Freezing one spin at a time: a lower bound for an 11-site piece of the triangular lattice in the Hubbard model

The sites, with one orbital each, lie on a triangular grid:

   1   2
 3   4   5       6
   7   8   9  10
            11

The 18 nearest-neighbour bonds are 1–2, 3–4–5, 7–8–9–10–11, 1–3, 1–4, 2–4, 2–5, 3–7, 4–7, 4–8, 5–8, 5–9, 6–10 and 9–11. The Hamiltonian is H = −t Σ hᵢⱼ + U Σ nᵢ↑nᵢ↓, where hᵢⱼ = Σσ (c†ᵢσ cⱼσ + h.c.) hops along a bond. Here t = 1 and U = 4, so energies are in units of t.

We bound E₀, the lowest energy of this finite lattice model with 10 electrons, from below using only 11×11 matrices.

Bounds are rounded outwards (lower ones down, upper ones up), unless marked “about”. Gaps and percentages come from the printed numbers.

The one-electron levels are −3.821, −2.341, −1.158, −1, −0.208, 0.701, 1, 1.325, 1.478, 2 and 2.025, so 10 free electrons close a shell below a gap of 0.909. Minimizing the one-body part and the interaction separately gives about −17.06. From above, the best determinant found, which breaks spin symmetry with |n↑ − n↓| up to 0.85, gives −8.593 and a Lanczos vector of spin 0 over 213,444 determinants gives E₀ ≤ −10.181, a correlation energy of 1.588.

Every multiplet has a state with five electrons of each spin. Write H = H↑ + H↓, where H↑ has the up spins' one-body terms and half of the interaction. The down electrons don't move in H↑ (a Falicov–Kimball model), so its minimum is found by freezing them on five sites, raising those by 2, and filling the lowest five levels. H↓ has the same minimum. There are 462 patterns, in 254 symmetry classes, and all were bounded in interval arithmetic in 0.01 s. These are the lowest eight and the highest two. A bond is cut if just one of its ends holds a frozen electron.

frozen on | equivalent patterns | bonds cut | moving electrons there | energy ≥
{1, 4, 5, 7, 9} | 2 | 12 | 0.97 | −5.6654
{1, 4, 5, 7, 11} | 2 | 12 | 0.94 | −5.6443
{1, 4, 5, 7, 10} | 2 | 13 | 0.97 | −5.6371
{2, 3, 4, 9, 10} | 2 | 13 | 1.00 | −5.5953
{1, 4, 5, 9, 10} | 2 | 12 | 1.03 | −5.5698
{1, 5, 7, 9, 10} | 2 | 13 | 0.95 | −5.5671
{4, 5, 7, 9, 10} | 2 | 12 | 1.01 | −5.5621
{1, 4, 5, 10, 11} | 2 | 12 | 1.00 | −5.5358
{1, 2, 3, 6, 10} | 2 | 7 | 1.34 | −4.5166
{1, 3, 6, 10, 11} | 1 | 6 | 1.08 | −4.4449

With {1, 4, 5, 7, 9} frozen, the filled levels are −2.688, −1.829, −0.649, −0.414 and −0.085, and the next is 1.388. Before rounding, the filled levels add up to the table's first energy, so E₀ ≥ 2×(−5.6654) = −11.3308. That closes 83% of the distance from −17.06 to the upper bound and leaves 72% of the correlation energy.

Nothing yet makes the frozen and the moving electrons share one density, as the two spins do at Sᶻ = 0 in any multiplet. Adding Σ wᵢ(nᵢ↑ − nᵢ↓) to H↑ and subtracting it from H↓ leaves H unchanged, and keeps the halves mirror images. A moving electron now pays wᵢ and a frozen one −wᵢ. The table gives mean densities per spin and site for the pattern above, each rounded on its own, and tuned values of w, with w₁ = 0.

equivalent sites | frozen | moving | trial state | w
1, 3 | 1/2 | 0.45 | 0.45 | 0
2, 7 | 1/2 | 0.46 | 0.45 | 0.1
4 | 1 | 0.22 | 0.36 | 0
5, 8 | 1/2 | 0.44 | 0.43 | 0.03
6 | 0 | 0.76 | 0.53 | 0.35
9 | 1 | 0.20 | 0.47 | 0.06
10 | 0 | 0.48 | 0.51 | 0.2
11 | 0 | 0.64 | 0.48 | 0.06

lowest patterns now | bonds cut | filled levels' sum ≥ | Σw over the pattern | energy ≥
{1, 5, 6, 7, 11} | 13 | −4.8963 | 0.54 | −5.4363
{1, 4, 5, 6, 11} | 12 | −4.9944 | 0.44 | −5.4344
{1, 4, 5, 7, 10} | 13 | −5.1021 | 0.33 | −5.4321
{2, 4, 6, 9, 10} | 11 | −4.7218 | 0.71 | −5.4318
{4, 5, 7, 9, 10} | 12 | −5.0413 | 0.39 | −5.4313
{1, 5, 7, 9, 10} | 13 | −5.0412 | 0.39 | −5.4312

So E₀ ≥ 2×(−5.4363) = −10.8726, and the gap shrinks by 40%, to 44% of the correlation energy. For other U and electron numbers N the same steps give:

U | N | a lowest pattern at w = 0 | bonds cut | E₀ ≥ | with tuned w | E₀ ≤ (determinant)
−4 | 10 | {1, 5, 6, 7, 11} | 13 | −29.980 | −29.517 | −27.460
0.5 | 10 | {1, 3, 4, 5, 9} | 10 | −16.090 | −15.936 | −15.872
2 | 10 | {1, 4, 5, 7, 9} | 12 | −13.666 | −13.198 | −12.357
8 | 10 | {1, 4, 5, 7, 11} | 12 | −8.568 | −8.356 | −5.658
16 | 10 | {1, 5, 6, 7, 11} | 13 | −6.478 | −6.291 | −3.786
4 | 4 | {2, 6} | 4 | −11.927 | −11.232 | −10.645
4 | 6 | {2, 6, 7} | 7 | −13.669 | −12.858 | −11.707
4 | 8 | {4, 6, 9, 11} | 11 | −13.445 | −12.946 | −10.980
4 | 12 | {1, 4, 5, 8, 9, 10} | 10 | −6.908 | −5.895 | −3.450
4 | 14 | {1, 2, 3, 4, 5, 7, 8} | 2 | 0.265 | 1.096 | 3.256
4 | 16 | {1, 2, 3, 4, 5, 7, 8, 9} | 2 | 9.473 | 10.132 | 11.365